Cutting a C₁₄H₁₄ hydrocarbon with one hexagon into fragments: lower bounds in the Hubbard model

The molecule is C₁₄H₁₄, with the SMILES C=CC(=C)c1cc(C=C)cc(C=C)c1. Its 14 carbons, numbered in that order, have one π orbital each, and the 14 bonds are 1–2–3–4, 5–6–7–8–9, 10–11–12–13, 3–5, 5–14, 7–10 and 11–14. The Hamiltonian is H = −Σ tᵢⱼhᵢⱼ + U Σ nᵢ↑nᵢ↓, where hᵢⱼ = Σσ (c†ᵢσ cⱼσ + h.c.) hops along a bond. The hopping tᵢⱼ is 1.1 on 1–2, 3–4, 8–9 and 12–13, 0.9 on 2–3, 3–5, 7–8 and 11–12, and 1 on the other bonds, with U = 12.

We bound E₀, the lowest energy of this finite lattice model with 14 π electrons, using interacting pieces of at most six atoms.

Bounds are rounded outwards (lower ones down, upper ones up). Gaps and percentages come from the printed numbers.

From above, the best determinant found, which breaks spin symmetry with |n↑ − n↓| up to 0.98, gives −2.327 and a matrix-product state of bond dimension 200 gives E₀ ≤ −3.309, with a hopping energy of −6.45. For a lower bound, put xᵢ = nᵢ − 1 and qᵢ = xᵢ²/2. Since Σxᵢ = 0, the on-site terms equal 12Σqᵢ. If H is cut into pieces, E₀ is at least the sum of their lowest eigenvalues, each taken over all electron numbers N and spins S (Anderson's bound).

Start with the stars (an atom and its neighbours). A piece that lies inside a larger one is dropped. Each term is shared equally among those of the 10 pieces that contain it. Like pieces share a row.

piece | how many | N, S | energy ≥
−1.1h₁₂ − 0.45h₂₃ + 12q₁ + 6q₂ + 4q₃ | 1 | 3, 1/2 | −0.55731
−0.45(h₂₃ + h₃₅) − 1.1h₃₄ + 6q₂ + 4q₃ + 12q₄ + 3q₅ | 1 | 4, 1 | −0.68682
−0.45h₃₅ − 0.5(h₅₆ + h₅,₁₄) + 4(q₃ + q₆ + q₁₄) + 3q₅ | 1 | 4, 1 | −0.49587
−(1/2)(h₅₆ + h₆₇) + 3(q₅ + q₇) + 4q₆ | 3 | 3, 1/2 | −0.39972
−0.5(h₆₇ + h₇,₁₀) − 0.45h₇₈ + 4(q₆ + q₁₀) + 3q₇ + 6q₈ | 2 | 4, 1 | −0.47022
−0.45h₇₈ − 1.1h₈₉ + 3q₇ + 6q₈ + 12q₉ | 2 | 3, 1/2 | −0.56360

So E₀ ≥ −0.55731 − 0.68682 − 0.49587 − 3×0.39972 − 2×0.47022 − 2×0.56360 = −5.00680. The pieces' ground states disagree: ⟨h₃₅⟩ is 0.40 in {2, 3, 4, 5} but 0.55 in {3, 5, 6, 14} (the symmetry-averaged trial state has 0.24), and ⟨q₇⟩ is 0.007 in {7, 8, 9} but 0.053 in {6, 7, 8, 10} (the trial state has 0.022). Moving a little of a term to the piece where it contributes the higher energy raises the sum.

The next table tunes the shares, then adds a free-electron piece that spans the whole graph (its minimum is −Σ|one-electron levels|), and then lets overlapping pieces trade terms Sᵢ·Sⱼ, xᵢxⱼ and longer hops that cancel in the sum. A linking piece is a bond that those rings miss, with its neighbours if that makes at most six.

pieces | how many | atoms in each | equal | tuned | free piece | trades | gap/hopping energy | seconds
bonds | 14 | 2 | −8.734 | −8.478 | −8.478 | −8.478 | 80% | 1.6
stars | 10 | 3–4 | −5.007 | −3.725 | −3.725 | −3.682 | 5.8% | 3.4
connected triples | 18 | 3 | −5.691 | −4.265 | −4.265 | −4.223 | 14% | 4.9
hexagons with linking pieces | 5 | 5–6 | −3.998 | −3.508 | −3.508 | −3.449 | 2.2% | 12
connected sets of four | 26 | 4 | −5.305 | −3.690 | −3.690 | −3.570 | 4.0% | 15
bonds with all their neighbours | 10 | 5–6 | −4.736 | −3.510 | −3.510 | −3.451 | 2.2% | 10

For the hexagons with linking pieces, the three steps remove 71%, 0% and 9% of the equal shares' gap.

Here is a whole certificate on the hexagons with linking pieces, with the shares from the column “tuned” rounded. Copies are images under the symmetry (6↔14, 7↔11, 8↔12, 9↔13). A piece's slack is its mean in the symmetry-averaged trial state less its bound.

piece | copies | N, S | energy ≥ | slack
−1.1h₁₂ − 0.7h₂₃ − 0.5h₃₄ − 0.3h₃₅ + 12(q₁ + q₂) + 6q₃ + 5.7q₄ | 1 | 5, 1/2 | −0.679 | 0.012
−0.2h₂₃ − 0.6(h₃₄ + h₃₅) − 0.4(h₅₆ + h₅,₁₄) + 6q₃ + 6.3q₄ + 9.7q₅ + 0.5(q₆ + q₁₄) | 1 | 6, 0 | −0.514 | 0.043
−0.6(h₅₆ + h₅,₁₄ + h₆₇ + h₇,₁₀ + h₁₀,₁₁ + h₁₁,₁₄) + 2.3q₅ + 11(q₆ + q₁₄) + 2.2(q₇ + q₁₁) + 10.8q₁₀ | 1 | 6, 0 | −0.935 | 0.079
−0.4(h₆₇ + h₇,₁₀) − 0.9h₇₈ − 1.1h₈₉ + 0.5q₆ + 9.8q₇ + 12(q₈ + q₉) + 0.6q₁₀ | 2 | 5, 1/2 | −0.695 | 0.037

So E₀ ≥ −0.679 − 0.514 − 0.935 − 2×0.695 = −3.518. The slacks of all copies add up to 0.208, which is this certificate's gap up to rounding, and 38% of that lies in the piece on {5, 6, 7, 10, 11, 14}. The best entry in the table of all the cuts gives −3.449 ≤ E₀ ≤ −3.309.